Local energies of the spin-1 Ising–Heisenberg ladder with unequal legs, and with single-ion anisotropy

Each cell n ∈ ℤ has spins aₙ and bₙ of length 1 (ħ = 1), and

H = Σₙ [aᶻₙaᶻₙ₊₁ − 0.5 bₙ·bₙ₊₁ + 2 aₙ·bₙ + (aᶻₙ)² + (bᶻₙ)²].

Bound the ground-state energy per cell, e, by Barta's inequality with Jastrow functions.

Bounds are rounded outwards (lower ones down, upper ones and ⟨H⟩ up). Gaps come from the printed bounds.

Turning every aₙ by π about z leaves no positive off-diagonal element. The ground state is then nonnegative, so for any ψ > 0, e is an average of the local energy Hψ/ψ per cell over configurations, and at least its minimum. For spins of length s and z component m, put ψ = φ Π √binomial(2s, s + m). A step from m to m ± 1 then contributes s ∓ m in place of a square root. A pattern lists the sites in the order a₁, b₁, a₂, … and repeats. In patterns, +, 0 and − are m = 1, 0 and −1.

For φ = 1 the local energy is 4.5 on ++, −0.5 on +0, −3.5 on +−, −1.5 on 0+, −4 on +0−+ and −5.5 on +−−+, and a search of all patterns finds nothing lower than −5.5.

For φ = Πₙ u^((aᶻₙ)² + (bᶻₙ)²), lowering bᶻₙ and raising bᶻₙ₊₁ multiplies φ by u^(−2bᶻₙ + 2bᶻₙ₊₁ + 2); lowering aᶻₙ and raising bᶻₙ, by u^(−2aᶻₙ + 2bᶻₙ + 2) (with the values before the move).

pattern | local energy | at u = 5/4
++ | 4.5 | 4.5000
+0 | −0.5u² | −0.7813
+− | 0.5 − 4u⁻² | −2.0600
0+ | −1.5 | −1.5000
00 | −2.5u² | −3.90625
+−00 | −0.5 − 2u⁻² − u² | −3.3425
+−−+ | −0.5 − 5u⁻² | −3.7000

Each piece of the local energy depends on at most three consecutive spins, so a configuration is a path through overlapping words, and the lowest is a cycle. The table shows a few, including the lowest from a search of them all, the pattern 00, so e ≥ −3.90625.

For φ = Πₙ u^((aᶻₙ)² + (bᶻₙ)²) v^(aᶻₙbᶻₙ) w^(bᶻₙaᶻₙ₊₁), lowering bᶻₙ and raising bᶻₙ₊₁ multiplies φ by u^(−2bᶻₙ + 2bᶻₙ₊₁ + 2) v^(−aᶻₙ + aᶻₙ₊₁) w^(−aᶻₙ₊₁ + aᶻₙ₊₂); lowering aᶻₙ and raising bᶻₙ, by u^(−2aᶻₙ + 2bᶻₙ + 2) v^(aᶻₙ − bᶻₙ − 1) w^(−bᶻₙ₋₁ + aᶻₙ₊₁).

pattern | local energy | at u = 11/13, v = 13/25, w = 19/17
++ | 4.5 | 4.5000
+0 | 2 − 2w − 0.5u² | −0.5933
+− | 0.5 − 4u⁻²vw² | −3.1289
0+ | 0.5 − 2w | −1.7353
00 | −2u²v⁻¹ − 0.5u² | −3.1117
++−− | 3.5 − u⁻²v⁻²w² | −2.9521
+−−+ | −0.5 − 4u⁻²vw⁻² − u⁻²v²w⁻² | −3.1281

With words of five spins, the search finds no cycle below the pattern +−, so e ≥ −3.1289.

A matrix-product state of bond dimension 32 gives e ≤ −2.918. Each row below optimizes one factor for every product of z components of its type and of even degree. Distances count places in the order above. The factors printed above were simplified, so a row of the same type can do better. A gap is the distance to −2.918 as a fraction of that bound's depth below the infinite-temperature energy of 4/3.

products | factors | e ≥ | gap | some lowest patterns | ⟨H⟩ in ψ | time
one site | 2 | −3.795 | 21% | 00, +−−+ | −1.188 | 0.01 s
pairs, distance ≤ 1 | 4 | −3.118 | 4.7% | 00, −+, ++−− | −2.356 | 0.02 s
pairs, distance ≤ 2 | 6 | −3.079 | 3.8% | 00, −+, ++−− | −2.520 | 0.04 s
pairs, distance ≤ 3 | 8 | −3.070 | 3.6% | 00, ++−−, +−−+ | −2.537 | 0.3 s
degree ≤ 4, distance ≤ 1 | 6 | −3.006 | 2.1% | +−, 00, ++−− | −2.522 | 0.02 s
degree ≤ 4, distance ≤ 2 | 16 | −2.983 | 1.5% | +−, 00, −+ | −2.661 | 0.2 s

So local energies and that state give −2.983 ≤ e ≤ −2.918. The lower bound comes from the optimized factors of the row “degree ≤ 4, distance ≤ 2”, by a separate certificate that is not printed. For comparison, locally translation-invariant density matrices on six spins give e ≥ −2.929 (0.9 s), a gap of 0.011, which is 5.9 times narrower than the 0.065 of local energies. Altogether, with those density matrices, −2.929 ≤ e ≤ −2.918.